The scattering parameter of the tail 1/r⁸ + 4/r¹⁰ outside a hard core in two dimensions, |m| = 1, bounded by its Born series

In the continuum in two dimensions, H = −∇² + g v(r) (ħ = 1, mass ½), with v(r) = 1/r⁸ + 4/r¹⁰ outside a hard core at r = 1, where the wavefunction vanishes. At zero energy and |m| = 1 the radial function R approaches r − a/r. How tightly do N Born terms confine a at g = −13 and g = 120, and what changes with |m| = 2?

Bounds are rounded outwards (lower ones down, upper ones up), as is the limit on the eigenvalues x, but coefficients in formulas go to the nearest. Percentages, except shares of μ, come from the printed numbers.

Expand r R = Σ(−g)ⁿfₙ from the free solution f₀ = r² − 1. Later orders are bounded and solve −fₙ₊₁″ + fₙ₊₁′/r = v fₙ with fₙ₊₁(1) = 0. Then a = 1 + m₀g − m₁g² + m₂g³ − …, with mₙ = fₙ₊₁(∞).

v f₀ = 1/r⁶ + 3/r⁸ − 4/r¹⁰
f₁ = 13/240 − 1/(24r⁴) − 1/(16r⁶) + 1/(20r⁸)
m₀ = 13/240 ≈ 0.05416667
v f₁ = 13/(240r⁸) + 13/(60r¹⁰) − 1/(24r¹²) − 11/(48r¹⁴) − 1/(5r¹⁶) + 1/(5r¹⁸)
f₂ = 37/19200 − 13/(11520r⁶) − 13/(4800r⁸) + 1/(2880r¹⁰) + 11/(8064r¹²) + 1/(1120r¹⁴) − 1/(1440r¹⁶)
m₁ = 37/19200 ≈ 0.001927083
m₂ ≈ 0.00008420691, m₃ ≈ 3.788976×10⁻⁶, m₄ ≈ 1.714629×10⁻⁷, m₅ ≈ 7.768664×10⁻⁹, m₆ ≈ 3.520780×10⁻¹⁰

These are moments of a positive measure μ on the eigenvalues x of the Birman–Schwinger kernel K = √v (−∇²)⁻¹ √v, and a − 1 = ∫ g dμ/(1 + gx). Here Tr K = 17/240 ≈ 0.070833 and Tr K² = 883/403200 ≈ 0.0021900, which exceeds each x², so 0 < x < 1/21. For g > −21, Jensen's inequality for dμ shows that 1 + (13g/240)/(1 + 37g/1040) is below a for repulsion and above it for attraction. For x dμ it gives a ≤ 1 + 13g/240 − (37g²/19200)/(1 + 0.0436966g). For (1 − 21x)dμ, whose mean is (m₁ − 21m₂)/(m₀ − 21m₁) ≈ 0.0115885, it gives a ≥ 1 + 0.0181036g/(1 + 0.0115885g) + 0.0360631g/(1 + g/21). With m₀m₂ − m₁² = 64957/76640256000, m₀m₃ − m₁m₂ ≈ 4.2962×10⁻⁸ and m₁m₃ − m₂² ≈ 2.1087×10⁻¹⁰, the two-point Gauss rule sharpens the first formula to 1 + (13g/240 + 0.000818614g²)/(1 + 0.0506898g + 0.000248798g²). Decimals are shown rounded, while these formulas, the Born sums and the bounds use unrounded ones. The tables use such rules for N moments, fixing nodes at the ends of the range as needed (Radau, Lobatto), and gaps are relative to a − 1 as found by direct integration.

At g = −13 the sector has no bound state, since 13 < 21:
N | Born sum | lower | upper | gap
1 | 0.2958 | −0.85 | 0.30 | 78%
2 | −0.02984 | −0.560 | −0.31 | 17%
3 | −0.2148 | −0.508 | −0.458 | 3.4%
4 | −0.3231 | −0.489 | −0.47703 | 0.81%
5 | −0.3867 | −0.4792 | −0.477964 | 0.084%
6 | −0.4242 | −0.478061 | −0.47800268 | 0.0039%
Direct integration (uncertified) gives −0.47800361, so the four-term sum misses by 10% and the Gauss rule by 0.066%.

At g = 120 the series diverges, its radius being below m₀/m₁ ≈ 28.11:
N | Born sum | lower | upper | gap
1 | 7.500 | 1.96 | 7.50 | 314%
2 | −20.25 | 2.23 | 3.37 | 65%
3 | 125.3 | 2.55 | 3.06 | 29%
4 | −660.4 | 2.714 | 2.94 | 13%
5 | 3606 | 2.727 | 2.778 | 2.9%
6 | −19590 | 2.7635 | 2.7747 | 0.63%
7 | 106600 | 2.7638 | 2.76544 | 0.093%
Direct integration (uncertified) gives 2.76519, so the upper bound has 77% of the slack at N = 4.

With |m| = 2, R approaches r² − a/r², r²R = Σ(−g)ⁿfₙ, f₀ = r⁴ − 1 and −fₙ₊₁″ + 3fₙ₊₁′/r = v fₙ with fₙ₊₁(1) = 0:
v f₀ = 1/r⁴ + 4/r⁶ − 1/r⁸ − 4/r¹⁰
f₁ = 3/20 − 1/(12r²) − 1/(8r⁴) + 1/(60r⁶) + 1/(24r⁸)
m₀ = 3/20 = 0.15
v f₁ = 3/(20r⁸) + 31/(60r¹⁰) − 11/(24r¹²) − 29/(60r¹⁴) + 13/(120r¹⁶) + 1/(6r¹⁸)
f₂ = 3679/1209600 − 1/(400r⁶) − 31/(5760r⁸) + 11/(3360r¹⁰) + 29/(11520r¹²) − 13/(30240r¹⁴) − 1/(1920r¹⁶)
m₁ = 3679/1209600 ≈ 0.003041501
m₂ ≈ 0.00009880812, m₃ ≈ 3.400106×10⁻⁶
Now Tr K = 7/120 ≈ 0.058333 and Tr K² = 803/604800 ≈ 0.0013277, so 0 < x < 1/27. For g > −27, 1 + 0.0797304g/(1 + 0.00550508g) + 0.0702696g/(1 + g/27) ≤ a ≤ 1 + 3g/20 − (3679g²/1209600)/(1 + 0.0324866g). At g = −13 that is −1.879 ≤ a ≤ −1.839, around the integrated −1.8587, a gap of 1.4% instead of 3.4%. The Gauss rule 1 + (3g/20 + 0.00259959g²)/(1 + 0.0376073g + 0.000103830g²) gives a ≤ −1.8575. Numerically, the largest x is 1/28.61 instead of 1/22.06, and its share of μ 53% instead of 75%.